Sharing the kinetic energy among the terms of the potential −1/r^(3/2) − 4/r + √r

In the continuum in three dimensions, H = −∇² + V(r) (ħ = 1, mass ½), with V(r) = −1/r^(3/2) − 4/r + √r. Bound the lowest level E for ℓ = 0, ℓ = 4 and ℓ = 6 by splitting H into three one-term problems. Errors, in brackets, are relative to the kinetic energy.

Bounds are rounded outwards (lower ones down, upper ones up), and the scaled levels ε are rounded down. Errors come from the printed numbers.

Give each term a share x of T = −∇². The lowest level of a sum is at least the sum of the lowest levels, which by scaling are ε/x³ for −1/r^(3/2), 16ε/x for −4/r and x^(1/5) ε for √r. Each ε is the level for coefficients of unit size. It depends on λ, where the centrifugal term is (λ² − ¼)/r². For −1/r, ε = −1/(1 + 2λ)². Validated node counts bound ε from below in the other cases. The best shares make ⟨T⟩ equal in the pieces' own ground states. Next, λ²/r² can have its own shares y, so that a piece's kinetic part is proportional to x(−d²/dr² − 1/(4r²)) + yλ²/r², and its own λ is λ√(y/x). The best y make the pieces agree on ⟨1/r²⟩ too. Moments are uncertified, as is a piece's slack, which is its energy in the true state minus its lowest level. Errors are measured from the middle of the true level's interval.

For ℓ = 0, λ = 0.5, and the true level has −9.5807 < E < −9.5806, ⟨T⟩ ≈ 15.5 and ⟨1/r²⟩ ≈ 33.8. With ε = −0.29863, −0.25 and 1.83339, equal shares give −8.06 − 12.00 + 1.47, or E ≥ −18.6 (58%), and ⟨T⟩ ≈ 72.6, 36.0 and 0.883. Shares 0.488, 0.50295 and 0.00905 give −2.570 − 7.953 + 0.715, or E ≥ −9.81 (1.5%), with ⟨T⟩ ≈ 15.8, 15.8 and 15.8, and ⟨1/r²⟩ ≈ 38.1, 31.6 and 24.1. With both kinds of share:
term | x | y | own λ | ε | level | ⟨1/r²⟩ | share of slack
−1/r^(3/2) | 0.37 | 0.57992 | 0.62597 | −0.128014 | −2.5273 | 34.2 | 48%
−4/r | 0.614 | 0.416 | 0.41156 | −0.300864 | −7.8401 | 34.0 | 24%
√r | 0.016 | 0.00408 | 0.25249 | 1.68691 | 0.7378 | 34.1 | 28%
This sums to E ≥ −9.630 (0.32%), so y removes 78% of the error. The radial function exp(−½r/b) has ⟨H⟩ ≈ 0.25/b² − 0.443113/b^(3/2) − 2/b + 1.661675√b. At b = 0.128 that is 15.259 − 9.676 − 15.625 + 0.594, so E ≤ −9.44 (0.91%). The radial function exp(−½(r/b)^0.86) has ⟨H⟩ ≈ 0.1316491/b² − 0.279712/b^(3/2) − 1.444614/b + 1.99753√b. At b = 0.0923 that is 15.4531 − 9.9749 − 15.6513 + 0.6069, so E ≤ −9.566 (0.095%).

For ℓ = 4, λ = 4.5, and the true level has 2.4137428 < E < 2.4137429, ⟨T⟩ ≈ 1.05 and ⟨1/r²⟩ ≈ 0.0451. With ε = −0.00000809249, −0.01 and 3.21233, equal shares give −0.0002 − 0.480 + 2.579, or E ≥ 2.09 (31%), and ⟨T⟩ ≈ 0.00197, 1.44 and 1.55. Shares 0.0693, 0.39 and 0.5407 give −0.02432 − 0.41026 + 2.84061, or E ≥ 2.4060 (0.74%), with ⟨T⟩ ≈ 1.05, 1.05 and 1.05, and ⟨1/r²⟩ ≈ 0.0482, 0.0468 and 0.0441. With both kinds of share:
term | x | y | own λ | ε | level | ⟨1/r²⟩
−1/r^(3/2) | 0.021 | 0.0748 | 8.4929 | −0.000000220254 | −0.023783 | 0.0452
−4/r | 0.23 | 0.412 | 6.0228 | −0.0058759 | −0.408758 | 0.0452
√r | 0.749 | 0.5132 | 3.7249 | 3.01534 | 2.845985 | 0.0451
This sums to E ≥ 2.41344 (0.029%), so y removes 96% of the error. The radial function r⁴ exp(−½(r/b)^1.3) has ⟨H⟩ ≈ 1.11556925/b² − 0.09958867/b^(3/2) − 0.8422252/b + 2.2418834√b. At b = 1.03 that is 1.0515310 − 0.0952695 − 0.8176944 + 2.2752632, so E ≤ 2.413831 (0.0084%).

For ℓ = 6, λ = 6.5, and the true level has 3.07761932 < E < 3.07761934, ⟨T⟩ ≈ 1.00 and ⟨1/r²⟩ ≈ 0.0214. With ε = −0.00000101928, −1/196 and 3.65155, equal shares give −0.00003 − 0.245 + 2.931, or E ≥ 2.68 (40%), and ⟨T⟩ ≈ 0.000248, 0.735 and 1.76. Shares 0.0418, 0.285 and 0.6732 give −0.01396 − 0.28643 + 3.37370, or E ≥ 3.0733 (0.43%), with ⟨T⟩ ≈ 1.00, 1.01 and 1.00, and ⟨1/r²⟩ ≈ 0.0225, 0.0221 and 0.0211. With both kinds of share:
term | x | y | own λ | ε | level | ⟨1/r²⟩
−1/r^(3/2) | 0.011 | 0.0443 | 13.044 | −0.0000000182432 | −0.013706 | 0.0214
−4/r | 0.15 | 0.299 | 9.1771 | −0.00266965 | −0.284763 | 0.0214
√r | 0.839 | 0.6567 | 5.7506 | 3.49662 | 3.375987 | 0.0214
This sums to E ≥ 3.07751 (0.011%), so y removes 97% of the error. The radial function r⁶ exp(−½(r/b)^1.4) has ⟨H⟩ ≈ 1.87843383/b² − 0.08786264/b^(3/2) − 0.78014036/b + 2.30765962√b. At b = 1.37 that is 1.00081721 − 0.05479279 − 0.56944552 + 2.70104633, so E ≤ 3.0776253 (0.00060%).